Cluster expansion of a lattice gas on the lattice of corner-sharing octahedra: how to share the energy among clusters

The infinite lattice of corner-sharing octahedra consists of the integer points (x, y, z) with exactly one odd coordinate, with metric R² = x² + y² + z². Each site has an occupation n = 0 or 1, and H = Σ V nᵢnⱼ + Σ W nᵢnⱼnₖ − Σ μ nᵢ, counting each pair once, with couplings labelled by symmetry class. W acts on every image of the equilateral triangle (1,0,0), (0,1,0), (0,0,1) (8/3 per site).

class | R² | example | pairs per site
1 | 2 | (1,0,0) to (0,1,0) | 4

Bound the ground-state energy per site, E₀, for (V₁, W, μ) = (2, 1, 4), (2, 1, 9) and (3, −2, 11).

With spatial averages θ = ⟨n⟩, P = ⟨nᵢnⱼ⟩ and T = ⟨nᵢnⱼnₖ⟩, the energy per site is E = 4V₁P₁ + (8/3)WT − μθ. If a cluster's energy ε averages to E over its symmetry images, then E₀ ≥ min ε. Equal shares divide each coefficient by the number of such terms in the cluster. Optimized shares, from a linear program, move weight between terms that are congruent under the lattice's symmetries. Consistent marginals also allow differences of congruent products that are not in H, which average to zero too. Every bound is checked exactly on all states. The clusters need not be nested, and a site's letter also stands for its value.

sites | cluster | terms in θ, P₁, T | states up to symmetry
6 | a (0,0,−1), b (0,−1,0), c (−1,0,0), d (1,0,0), e (0,1,0), f (0,0,1) | 6, 12, 8 | 10
9 | a (0,0,−1), b (2,0,−1), c (0,−1,0), d (2,−1,0), e (1,0,0), f (0,1,0), g (2,1,0), k (0,0,1), l (2,0,1) | 9, 16, 8 | 68
11 | a (0,0,−1), b (2,0,−1), c (0,−1,0), d (2,−1,0), e (−1,0,0), f (1,0,0), g (3,0,0), k (0,1,0), l (2,1,0), m (0,0,1), o (2,0,1) | 11, 24, 16 | 246
12 | a (1,0,0), b (0,1,0), c (2,1,0), d (1,2,0), e (0,0,1), f (2,0,1), g (0,2,1), k (2,2,1), l (1,0,2), m (0,1,2), o (2,1,2), p (1,2,2) | 12, 24, 8 | 144

The 6-site cluster can be checked by hand. The table below lists its states up to symmetry, with their sums of the terms in θ, P₁, T, and their energies.
For (2, 1, 4), equal shares for (θ, P₁, T) are (−2/3, 2/3, 1/3), which gives ε₁ ≥ −4/3.
For (2, 1, 9), equal shares are (−3/2, 2/3, 1/3), which gives ε₂ ≥ −10/3.
For (3, −2, 11), equal shares are (−11/6, 1, −2/3), which gives ε₃ ≥ −13/3.

abcdef | sums of its terms | 3ε₁ | 6ε₂ | 6ε₃
000000 | 0, 0, 0 | 0 | 0 | 0
000001 | 1, 0, 0 | −2 | −9 | −11
000011 | 2, 1, 0 | −2 | −14 | −16
000111 | 3, 3, 1 | 1 | −13 | −19
001100 | 2, 0, 0 | −4 | −18 | −22
001101 | 3, 2, 0 | −2 | −19 | −21
001111 | 4, 5, 2 | 4 | −12 | −22
011110 | 4, 4, 0 | 0 | −20 | −20
011111 | 5, 8, 4 | 10 | −5 | −23
111111 | 6, 12, 8 | 20 | 10 | −26

For (2, 1, 4), take particles only where x ≡ 1 mod 2 (3-site cell, space group P4/mmm). Its moments (θ, P₁, T) are (1/3, 0, 0), so E₀ ≤ −4/3. The table gives a lowest state of each cluster under equal shares, and its lower bounds. Gaps, in brackets, are relative to the ordering energy (a uniformly random configuration’s energy minus this one’s), 1/3 + 4/3 = 5/3. Consistent marginals gain nothing over optimized shares on these clusters. An entry “same” repeats the bound to its left.

sites | lowest state | equal | optimized
6 | 001100 | −4/3 | same
9 | 001101100 | −16/9 (27%) | −4/3
11 | 00110001100 | −16/11 (7.3%) | −4/3
12 | 000011110000 | −4/3 | same

So E₀ = −4/3. On 9 sites equal shares pick 001101100, which, averaged over the cluster's symmetries, gives ⟨e⟩ = 0 but ⟨a⟩ = 1/2, although these are congruent.

For (2, 1, 9), take vacancies only where z ≡ 1 mod 2 (3-site cell, space group P4/mmm). Its moments are (2/3, 1/3, 0), so E₀ ≤ −10/3. Gaps, in brackets, are relative to the ordering energy, −13/6 + 10/3 = 7/6. Consistent marginals gain nothing over optimized shares on these clusters.

sites | lowest state | equal | optimized
6 | 011110 | −10/3 | same
9 | 001101100 | −4 (57%) | −10/3
11 | 11110001111 | −128/33 (47%) | −10/3
12 | 011011110110 | −10/3 | same

So E₀ = −10/3.

For (3, −2, 11), take the full lattice. Its moments are (1, 1, 1), so E₀ ≤ −13/3. Gaps, in brackets, are relative to the ordering energy, −19/6 + 13/3 = 7/6. Consistent marginals gain nothing over optimized shares on these clusters.

sites | lowest state | equal | optimized
6 | 111111 | −13/3 | same
9 | 001101100 | −44/9 (48%) | −13/3
11 | 11111011111 | −14/3 (29%) | −13/3
12 | 111111111111 | −13/3 | same

So E₀ = −13/3.

The linear programs for the two largest clusters took 0.09 s on 11 sites and 0.06 s on 12 sites.